A wire network of seven cells at flux 1/10 per square

· · 1 2
3 4 5 ·
6 7 · ·

Equal digits mark the unit squares of one cell, and thin wires follow the cells' outlines. With f = 1/10 flux quanta per square, bound the lowest eigenvalue λ of (−i d/ds − a)², where a is the vector potential along a wire and junctions are Kirchhoff. In a superconductor, λ sets the Little–Parks shift of Tc.

Bounds are rounded outwards (lower ones down, upper ones up). Percentages come from the printed bounds.

From the picture's lower left corner, the junctions are at A(3, 3), B(1, 2), C(2, 2), D(3, 2), E(0, 1), F(1, 1), G(2, 1), H(1, 0). A ring of length P whose flux is δ from an integer costs at least (2πδ/P)². Share out each wire's kinetic energy among rings:

cells enclosed | wires | P | flux | level | share | share×level ≥
1 | AC AD CD | 4 | 1/10 | π²/400 | 1/6 | 0.0041
2 | AD AD′ | 4 | 1/10 | π²/400 | 1/2 | 0.0123
1, 2 | AC AD′ CD | 6 | 1/5 | π²/225 | 1/6 | 0.0073
3, 6 | BE BF EH FH | 6 | 1/5 | π²/225 | 1/6 | 0.0073
6, 7 | EF EH FG GH | 6 | 1/5 | π²/225 | 1/6 | 0.0073
1, 2, 5 | AC AD′ CG DG | 8 | 3/10 | 9π²/1600 | 1/3 | 0.0185
3, 4, 7 | BC BE CG EF FH GH | 8 | 3/10 | 9π²/1600 | 1/6 | 0.0092
3, 6, 7 | BE BF EH FG GH | 8 | 3/10 | 9π²/1600 | 1/6 | 0.0092
4, 6, 7 | BC BF CG EF EH GH | 8 | 3/10 | 9π²/1600 | 1/6 | 0.0092
1, 3, 4, 5 | AC AD BC BE DG EF FG | 10 | 2/5 | 4π²/625 | 1/6 | 0.0105
1, 4, 5, 7 | AC AD BC BF DG FH GH | 10 | 2/5 | 4π²/625 | 1/6 | 0.0105
3, 4, 5, 6 | BC BE CD DG EH FG FH | 10 | 2/5 | 4π²/625 | 1/6 | 0.0105
3, 4, 5, 6, 7 | BC BE CD DG EH GH | 10 | 1/2 | π²/100 | 1/6 | 0.0164

No wire's shares may exceed 1 in all, and each wire collects share×level from every ring through it. The phase θ is for later.

wire | cells beside it | ℓ | θ = 2πf∫x dy | share used | cost per probability
AC | 1 | 2 | −2π/5 | 1 | 0.0041 + 0.0073 + 0.0185 + 0.0105 + 0.0105 = 0.0509
AD | 1, 2 | 1 | −3π/5 | 1 | 0.0041 + 0.0123 + 0.0105 + 0.0105 = 0.0374
AD′ | 2 | 3 | −4π/5 | 1 | 0.0123 + 0.0073 + 0.0185 = 0.0381
BC | 4 | 1 | 0 | 1 | 0.0092 + 0.0092 + 0.0105 + 0.0105 + 0.0105 + 0.0164 = 0.0663
BE | 3 | 2 | 0 | 1 | 0.0073 + 0.0092 + 0.0092 + 0.0105 + 0.0105 + 0.0164 = 0.0631
BF | 3, 4 | 1 | −π/5 | 2/3 | 0.0073 + 0.0092 + 0.0092 + 0.0105 = 0.0362
CD | 1, 5 | 1 | 0 | 2/3 | 0.0041 + 0.0073 + 0.0105 + 0.0164 = 0.0383
CG | 4, 5 | 1 | −2π/5 | 2/3 | 0.0185 + 0.0092 + 0.0092 = 0.0369
DG | 5 | 2 | −3π/5 | 1 | 0.0185 + 0.0105 + 0.0105 + 0.0105 + 0.0164 = 0.0664
EF | 3, 6 | 1 | 0 | 2/3 | 0.0073 + 0.0092 + 0.0092 + 0.0105 = 0.0362
EH | 6 | 2 | 0 | 1 | 0.0073 + 0.0073 + 0.0092 + 0.0092 + 0.0105 + 0.0164 = 0.0599
FG | 4, 7 | 1 | 0 | 2/3 | 0.0073 + 0.0092 + 0.0105 + 0.0105 = 0.0375
FH | 6, 7 | 1 | −π/5 | 2/3 | 0.0073 + 0.0092 + 0.0105 + 0.0105 = 0.0375
GH | 7 | 2 | −2π/5 | 1 | 0.0073 + 0.0092 + 0.0092 + 0.0092 + 0.0105 + 0.0164 = 0.0618

The cheapest wire bounds the whole, so λ ≥ 0.0362, set by BF and EF. From above, London's trial state has constant modulus. If its phase winds (0, 0, 0, 0, 0, 0, 0) times around the cells, its loop currents 2πj obey Kirchhoff's equations, with lengths as resistances and winding − flux as the source:

4j₁ − j₂ − j₅ = −1/10
−j₁ + 4j₂ = −1/10
4j₃ − j₄ − j₆ = −1/10
−j₃ + 4j₄ − j₅ − j₇ = −1/10
−j₁ − j₄ + 4j₅ = −1/10
−j₃ + 4j₆ − j₇ = −1/10
−j₄ − j₆ + 4j₇ = −1/10

Thus j ≈ (−0.04754, −0.03688, −0.05444, −0.06554, −0.05327, −0.05222, −0.05444), and Σj×(right side) ≈ 0.036433. Times 4π², over the total length 21, this gives λ ≤ 0.06850. The windings (0, 0, 0, 0, 1, 0, 0) give the next-lowest value, 0.4145.

Solving on each wire gives an exact count. The levels below k² number Σ⌊kℓ/π⌋ plus the negative pivots of the Hermitian matrix with diagonal Σ cot kℓ and off-diagonals −Σexp(iθ)/sin kℓ.

Here every kℓ is below π, so only the pivots count.

k | pivots, A to H | count
0.2597 | 6.53, 9.28, 10.8, 3.84, 6.72, 9.60, 3.70, 0.00068 | 0
0.2598 | 6.52, 9.27, 10.8, 3.84, 6.71, 9.60, 3.70, −0.0039 | 1

The count gives 0.067444 ≤ λ ≤ 0.067497. The rings reach 54% of that upper bound, and London's exceeds it by 1.5%.

The three methods at this and other fields:

flux f | rings' bound, best shares | λ | London's bound | windings
1/12 | 0.0269 | 0.0470 to 0.0471 | 0.0476 | (0, 0, 0, 0, 0, 0, 0)
1/10 | 0.0384 | 0.067444 to 0.067497 | 0.0685 | (0, 0, 0, 0, 0, 0, 0)
1/6 | 0.101 | 0.179 to 0.180 | 0.191 | (0, 0, 0, 0, 0, 0, 0)
1/4 | 0.206 | 0.313 to 0.314 | 0.407 | (0, 0, 0, 1, 0, 0, 0)
1/3 | 0.148 | 0.430 to 0.431 | 0.535 | (0, 0, 0, 1, 0, 0, 0)
5/12 | 0.214 | 0.445 to 0.446 | 0.551 | (1, 0, 0, 1, 0, 1, 0)
1/2 | 0.333 | 0.428 to 0.429 | 0.557 | (0, 1, 1, 0, 1, 0, 1)